Stretching zero-point energy of diiodostannane

Consider the 4 bonds of diiodostannane (SMILES [I][SnH2][I]), leaving out all other motion: 1 and 2 are Sn–I (2.723 Å, a = 1.28 Å⁻¹); 3 and 4 are Sn–H (1.715 Å, a = 1.34 Å⁻¹). With Δrᵢ a bond's extension and aᵢ its Morse parameter, let xᵢ = aᵢΔrᵢ ∈ ℝ, pᵢ = −i∂/∂xᵢ and yᵢ = 1 − exp(−xᵢ). Wilson's kinetic matrix and B3LYP/def2-SVP force constants, rounded and without couplings under 0.4%, give symmetric matrices g and f. In cm⁻¹, H = p·gp + y·fy, with

p·gp = 0.448(p₁² + p₂²) + 30.3(p₃² + p₄²) − 0.16p₁p₂ − 0.15(p₁p₃ + p₁p₄ + p₂p₃ + p₂p₄),
y·fy = 22600(y₁² + y₂²) + 30200(y₃² + y₄²) + 2000y₁y₂ − 490y₃y₄.

Bound its lowest eigenvalue E. All claims are about this model, not about experiment.

Bounds, including any figure marked "at least", are rounded outwards (lower ones down, upper ones up); within lower bounds, ε and d·η/2 are rounded up, and the bonds' energies down, while the full N is shrunk slightly. The percentages below come from the printed numbers.

Uncoupled, each bond would be a Morse oscillator with energy √(gᵢᵢfᵢᵢ) − gᵢᵢ/4, in all 2·100.510 + 2·949.013 = 2099.046. Since |2gᵢⱼpᵢpⱼ| ≤ ε(gᵢᵢpᵢ² + gⱼⱼpⱼ²) for ε = |gᵢⱼ|/√(gᵢᵢgⱼⱼ), and likewise for f, paying for the cross terms leaves the shares (0.779, 0.779, 0.958, 0.958) of the gᵢᵢ and (0.955, 0.955, 0.991, 0.991) of the fᵢᵢ. So E ≥ 2·86.7 + 2·924.8 = 2023, and with one quantum in bond 1 the next level is at least 2195.88.

Completing a square with any vector field F(x) gives p·gp ≥ div F − F·g⁻¹F. Take F = N(y − η) for a matrix N with diagonal d, so that div F = Σdᵢ(1 − yᵢ), and put η = f⁻¹d/2. What remains is a quadratic form, and

E ≥ tr N − d·η/2 whenever f − Nᵀg⁻¹N ⪰ 0.

For N = diag(86.5, 86.5, 945.7, 945.7) that matrix has the pivots 5330, 4500, 465, 4.08, and E ≥ 2064.4 − 15.09. The choice N = √(gf) makes the matrix vanish. Its trace is half the sum of the harmonic frequencies 186.2, 213.6, 1905.4, 1920.9, which before their rounding is at least 2113.0594. It has d = (99.95, 99.95, 956.58, 956.58) and η = (0.00212, 0.00212, 0.0160, 0.0160), whose unrounded values give d·η/2 ≤ 15.4853. A rounded version that passes the test exactly is N = [99.95, −6.84, −2.15, −2.15; −6.84, 99.95, −2.15, −2.15; −1.69, −1.69, 956.56, −3.88; −1.69, −1.69, −3.88, 956.56], which gives 2097.535.

From above, take the product of exp(−bᵢ(1 − mᵢ)xᵢ + bᵢyᵢ), with b = (224.6, 224.6, 31.57, 31.57) and means ⟨y⟩ = m = (0.00213, 0.00213, 0.016, 0.016). Its energy is 1041.67 (kinetic) + 1041.71 (variances) + 15.55 (m·fm). Ritz's method multiplies it by polynomials in y. Each distance below is to the best opposite bound, 2097.575425 or 2097.575447, relative to the anharmonic correction 15.4853.

method | bound | distance | time
N diagonal | ≥ 2049.31 | 312% | 20 ms
N full (16 entries) | ≥ 2097.5741 | 0.0087% | 10 ms
degree 0 (1 function) | ≤ 2099.0 | 9.2% | 20 ms
degree 2 (15 functions) | ≤ 2097.588 | 0.081% | 20 ms
degree 4 (70 functions) | ≤ 2097.57557 | 0.00094% | 30 ms
degree 6 (210 functions) | ≤ 2097.575447 | 0.00014% | 40 ms

Temple's inequality, with the variance 0.002034 at degree 6 and the next level's bound 2195.88, gives E ≥ 2097.575425. That beats the full N. So 2097.575425 ≤ E ≤ 2097.575447 for diiodostannane, and the uncoupled value is too high by at least 1.4.

Forcing some entries of N to zero, and maximizing its trace again, shows what the 3 kinds of pair with the largest |NᵢⱼNⱼᵢ| are worth; the loss is the fall in the lower bound. Couplings are relative to the geometric mean of the diagonal, and the correlation of the y's is the Ritz state's.

pairs | bonds | in g | in f | correlation | loss
(1,2) | Sn–I, Sn–I | −0.179 | 0.044 | −0.112 | 14
(3,4) | Sn–H, Sn–H | 0 | −0.008 | 0.004 | 7.6
(1,3) (1,4) (2,3) (2,4) | Sn–I, Sn–H | −0.020 | 0 | −0.006 | 13

For other masses, recalculate the full N, and the Ritz value at degree 6 with b and m adapted to the new g. A deuteron on bond 3 makes g₃₃ = 15.29 and 1824.2662 ≤ E ≤ 1824.2675.

Gaps and ratios use the printed bounds unless stated. Intermediate decimals and uncertified values are each rounded from full precision. The final lower bound is from Temple's inequality. The rounded N that is printed proves less.